Young-diagram inequalities for an SU(3) strip with three sites, three triangles and two squares per cell

For each n ∈ ℤ, the sites aₙ, bₙ and cₙ have three states (colours), P swaps two sites, and

H = Σₙ [P(aₙ, bₙ) + P(aₙ, cₙ) + P(cₙ, aₙ₊₁) + P(aₙ, bₙ₊₁) + P(bₙ, aₙ₊₁) + P(bₙ, bₙ₊₁) + P(cₙ, cₙ₊₁)].

Bound the ground-state energy per cell, e, in exact rationals.

Bounds and percentage ranges are rounded outwards (lower ends down, upper ends up), but values after ≈ are rounded to the nearest. The gap and percentages come from the printed bounds.

Averaged over n, let x = ⟨P(aₙ, bₙ)⟩, y = ⟨P(aₙ, cₙ) + P(cₙ, aₙ₊₁)⟩/2, z = ⟨P(aₙ, bₙ₊₁) + P(bₙ, aₙ₊₁)⟩/2, u = ⟨P(bₙ, bₙ₊₁)⟩ and v = ⟨P(cₙ, cₙ₊₁)⟩, so that e = x + 2y + 2z + u + v. A block here is two groups of sites, with one coupling inside each and one between them. The sum P(A) of all swaps in a group equals Σ(column − row) over the boxes of its Young diagram, which has at most three rows and is written by row lengths. The swaps across are P(A; B) = P(A ∪ B) − P(A) − P(B), and α⊗β → γ gives the diagrams of A, B and A ∪ B. A block's lowest level, averaged over its images under the lattice's symmetries, is a linear inequality on the means, and a linear program combines these.

Single bonds give x ≥ −1, y ≥ −1, z ≥ −1, u ≥ −1 and v ≥ −1, so e ≥ −1 − 2 − 2 − 1 − 1 = −7. Such blocks of three gain nothing in x, y, z, u and v alone.

Blocks of four sites:
- P(a₁, a₂; b₁, c₁) is least for [11]⊗[2] → [211], at −2 + 1 − 1 = −2, tied with [2]⊗[11] → [211] and [2]⊗[2] → [22], so x + 2y + z ≥ −2 (the last optimum had −4).
- P(a₁, a₂; b₁, b₂) is least for [11]⊗[2] → [211], at −2 + 1 − 1 = −2, tied with [2]⊗[11] → [211] and [2]⊗[2] → [22], so x + z ≥ −1 (was −2).
- P(c₁, a₂, c₃; c₂) is least for [21]⊗[1] → [211], at −2 − 0 = −2, so y + 2v ≥ −2 (was −3).
- P(b₁, b₃; a₂, b₂) is least for [11]⊗[2] → [211], at −2 + 1 − 1 = −2, tied with [2]⊗[11] → [211] and [2]⊗[2] → [22], so z + u ≥ −1 (was −2).
Then e = (3/4)(x + 2y + z) + (1/4)(x + z) + (1/2)(y + 2v) + (z + u) ≥ −3/2 − 1/4 − 1 − 1 = −15/4 = −3.75. An optimal point is x = −2/3, y = −1/2, z = −1/3, u = −2/3, v = −3/4.

Blocks of five sites:
- P(c₁, a₂, a₃, c₃; c₂) is least for [22]⊗[1] → [221], at −2 − 0 = −2, tied with [31]⊗[1] → [311], so y + v ≥ −1 (was −5/4).
Then e = (1/2)(x + 2y + z) + (1/2)(x + z) + (y + v) + (z + u) ≥ −1 − 1/2 − 1 − 1 = −7/2 = −3.5. An optimal point is x = −1/2, y = −1/2, z = −1/2, u = −1/2, v = −1/2.

Blocks of six sites:
- P(b₁, c₁, b₂, c₂, b₃; a₂) is least for [32]⊗[1] → [321], at 0 − 2 = −2, tied with [41]⊗[1] → [411], so x + 2y + 2z ≥ −2 (was −5/2).
- P(a₁, b₁, a₂, a₃, b₃; b₂) is least for [32]⊗[1] → [321], at 0 − 2 = −2, tied with [41]⊗[1] → [411], so x + 2z + 2u ≥ −2 (was −5/2).
Then e = (1/2)(x + 2y + 2z) + (1/2)(x + 2z + 2u) + (y + v) ≥ −1 − 1 − 1 = −3. An optimal point is x = −1, y = −1/2, z = 0, u = −1/2, v = −1/2.

All two-group blocks of up to six among nine consecutive sites (ordered a₁, b₁, c₁, a₂, …), with 16 unknowns, stay at −3.

From above, take products of antisymmetrized blocks. A swap is −1 inside one, and between blocks its mean is the chance of equal colours. Periods of 1, 2, 3 and 4 cells were searched.
- Single sites, repeated every two cells: give colour 1 to a₁, a₂, colour 2 to b₁, c₁ and colour 3 to b₂, c₂. Then x = 0, y = 0, z = 0, u = 0 and v = 0, so e ≤ 0.
- Pairs, repeated every two cells: antisymmetrize b₁b₂ in colours {1, 2} and c₁c₂ in colours {1, 2}; give colour 3 to a₁, a₂. Then x = 0, y = 0, z = 0, u = (−1 + 1/2)/2 = −1/4 and v = (−1 + 1/2)/2 = −1/4, so e ≤ −1/2 = −0.5.
- Up to three sites, repeated every two cells: antisymmetrize c₁a₂c₂ in a singlet and b₂a₃b₃ in a singlet. Then x = (−1 + 1/3)/2 = −1/3, y = (−2×1 + 2×1/3)/4 = −1/3, z = (3×1/3 − 1)/4 = 0, u = (1/3 − 1)/2 = −1/3 and v = (−1 + 1/3)/2 = −1/3, so e ≤ −5/3 ≈ −1.6667.

Numerically, weighted clusters of 9 sites certify e ≥ −2.860 (0.7 s for the best cluster tried), and a matrix-product state of bond dimension 32 certifies e ≤ −2.347 (3 s). The gap between the rational bounds −3 and −5/3 is 1.333, about 28% of the best upper bound's depth below the infinite-temperature energy of 7/3. By the numerical bounds, the rational lower bound's own error is 10 to 49% of that gap.

The matrix-product state has x = −0.436, y = −0.455, z = −0.134, u = −0.365 and v = −0.369 (uncertified).

With coupling J on the v bonds, e = x + 2y + 2z + u + Jv. Other blocks then matter too:
- 2P(c₁, c₂; a₂) − P(c₁, c₂) is least for [11]⊗[1] → [111], at 2(−3 + 1) − (−1) = −3, tied with [2]⊗[1] → [21], so 4y − v ≥ −3.

J | optimal x, y, z, u, v | e ≥
0 to 1 | −2/5, −4/5, 0, −4/5, −1/5 | −14/5 − (1/5)J
1 to 4 | 0, 0, −1, 0, −1 | −2 − J